19 free fermions in a floor plan of ten rectangles

A · B C ·
D E F G H
I J · · ·

The lettered columns are 1, 1, 1, 1 and 2 wide, and the rows, from the top, 3, 3 and 2 high. Spinless fermions fill the lowest 19 levels λₙ of the continuum −∇² in their union, which has hard walls. Bound each level and the total energy. What would spin change?

Bounds are rounded outwards (lower ones down, upper ones up). Gaps and percentages come from the printed bounds.

With area 31, the Li–Yau bound on the sum is 2π×19²/31 ≥ 73.16. Cutting the region into rectangles, and freeing each side that isn't entirely wall, lowers every level. A rectangle's levels are π² times the sum of (half-waves/length)² along x and y:

piece | size | hard on | levels/π²
A | 1×3 | left, right, top | too high: 1 + (1/6)² = 37/36
BC | 2×3 | left, right, top | (1/2)² + (1/6)² = 5/18; (1/2)² + (1/2)² = 1/2; (1/2)² + (5/6)² = 17/18; too high: 1 + (1/6)² = 37/36
DEFG | 4×3 | left | (1/8)² + 0 = 1/64; (1/8)² + (1/3)² = 73/576; (3/8)² + 0 = 9/64; (3/8)² + (1/3)² = 145/576; (5/8)² + 0 = 25/64; (1/8)² + (2/3)² = 265/576; (5/8)² + (1/3)² = 289/576; (3/8)² + (2/3)² = 337/576; (7/8)² + 0 = 49/64; (5/8)² + (2/3)² = 481/576; (7/8)² + (1/3)² = 505/576; too high: (1/8)² + 1 = 65/64
H | 2×3 | right, bottom, top | (1/4)² + (1/3)² = 25/144; (1/4)² + (2/3)² = 73/144; (3/4)² + (1/3)² = 97/144; too high: (3/4)² + (2/3)² = 145/144
IJ | 2×2 | left, right, bottom | (1/2)² + (1/4)² = 5/16; (1/2)² + (3/4)² = 13/16; too high: 1 + (1/4)² = 17/16

Hard partitions raise every level:

piece | size | levels/π²
A | 1×3 | 1 + (1/3)² = 10/9; too high: 1 + (2/3)² = 13/9
BC | 2×3 | (1/2)² + (1/3)² = 13/36; (1/2)² + (2/3)² = 25/36; 1 + (1/3)² = 10/9; (1/2)² + 1 = 5/4; too high: 1 + (2/3)² = 13/9
DEFGH | 6×3 | (1/6)² + (1/3)² = 5/36; (1/3)² + (1/3)² = 2/9; (1/2)² + (1/3)² = 13/36; (1/6)² + (2/3)² = 17/36; (1/3)² + (2/3)² = 5/9; (2/3)² + (1/3)² = 5/9; (1/2)² + (2/3)² = 25/36; (5/6)² + (1/3)² = 29/36; (2/3)² + (2/3)² = 8/9; (1/6)² + 1 = 37/36; (1/3)² + 1 = 10/9; 1 + (1/3)² = 10/9; (5/6)² + (2/3)² = 41/36; (1/2)² + 1 = 5/4; too high: (2/3)² + 1 = 13/9
IJ | 2×2 | (1/2)² + (1/2)² = 1/2; (1/2)² + 1 = 5/4; 1 + (1/2)² = 5/4; too high: 1 + 1 = 2

Crouzeix–Raviart levels μₙ on triangles of diameter at most h give 1/λₙ ≤ 1/μₙ + (0.1893h)² (Liu). This proves λ₂₅ ≥ 13.4, which lets the Lehmann–Goerisch method turn 24 piecewise polynomial Ritz functions into lower bounds. Level by level, there are four lower bounds and two upper ones:

n | ≥ cut | ≥ enclosing 6×8 box | ≥ Liu | ≥ Lehmann | ≤ Ritz | ≤ partitioned
1 | 0.15 | 0.42 | 1.13 | 1.1510 | 1.1512 | 1.38
2 | 1.25 | 0.89 | 1.98 | 2.0048 | 2.0049 | 2.20
3 | 1.38 | 1.25 | 2.71 | 2.7444 | 2.7445 | 3.57
4 | 1.71 | 1.66 | 3.24 | 3.2712 | 3.2713 | 3.57
5 | 2.48 | 1.71 | 3.69 | 3.7320 | 3.7321 | 4.67
6 | 2.74 | 2.48 | 4.05 | 4.0996 | 4.0997 | 4.94
7 | 3.08 | 2.62 | 5.10 | 5.1685 | 5.1687 | 5.49
8 | 3.85 | 2.74 | 5.28 | 5.3561 | 5.3562 | 5.49
9 | 4.54 | 3.08 | 5.51 | 5.5749 | 5.5751 | 6.86
10 | 4.93 | 3.56 | 6.47 | 6.5559 | 6.5561 | 6.86
11 | 4.95 | 3.85 | 7.54 | 7.6831 | 7.6833 | 7.96
12 | 5.00 | 4.12 | 7.73 | 7.8709 | 7.8711 | 8.78
13 | 5.77 | 4.54 | 8.08 | 8.2817 | 8.2824 | 10.15
14 | 6.64 | 4.93 | 8.51 | 8.6751 | 8.6762 | 10.97
15 | 7.55 | 4.95 | 9.65 | 9.9003 | 9.9018 | 10.97
16 | 8.01 | 5.00 | 10.16 | 10.4034 | 10.4039 | 10.97
17 | 8.24 | 5.77 | 10.27 | 10.5255 | 10.5262 | 10.97
18 | 8.65 | 5.82 | 10.63 | 10.8776 | 10.8827 | 11.25
19 | 9.32 | 6.32 | 10.75 | 11.0110 | 11.0130 | 12.34

Below, bracketing sums the cut and partitioned columns, and the finer Liu row and the last row sum theirs. The other rows are separate runs. Rows with a polynomial degree use Lehmann–Goerisch and Ritz, on meshes that are plain or graded towards the re-entrant corners. Liu's totals are compared with the last upper bound.

method | size | total ≥ | total ≤ | gap/upper | time
bracketing | 5 and 4 pieces | 90 | 140 | 36% | –
Liu, h = 0.79 | 392 edges | 97.03 | – | 22% | 50 ms
Liu, h = 0.20 | 6608 edges | 122.4 | – | 2.0% | 0.9 s
degree 2 | 113 functions | no bound, as Ritz value 24 is 15.79 | 137.4 | – | 6 ms
degree 3 | 274 functions | 108 | 127 | 15% | 20 ms
degree 3, graded | 700 functions | 118.7 | 125.7 | 5.6% | 50 ms
degree 5, graded | 3226 functions | 124.887 | 124.901 | 0.011% | 0.2 s

With spin ½, the 19 particles can share orbitals.

up, down | lower | upper | share of the polarized energy
18, 1 | 115.02 | 115.04 | 92%
17, 2 | 106.15 | 106.17 | 85%
16, 3 | 98.373 | 98.380 | 79%
15, 4 | 91.240 | 91.247 | 73%
14, 5 | 85.072 | 85.077 | 68%
13, 6 | 80.497 | 80.501 | 64%
12, 7 | 77.383 | 77.387 | 62%
11, 8 | 74.869 | 74.872 | 60%
10, 9 | 72.760 | 72.764 | 58%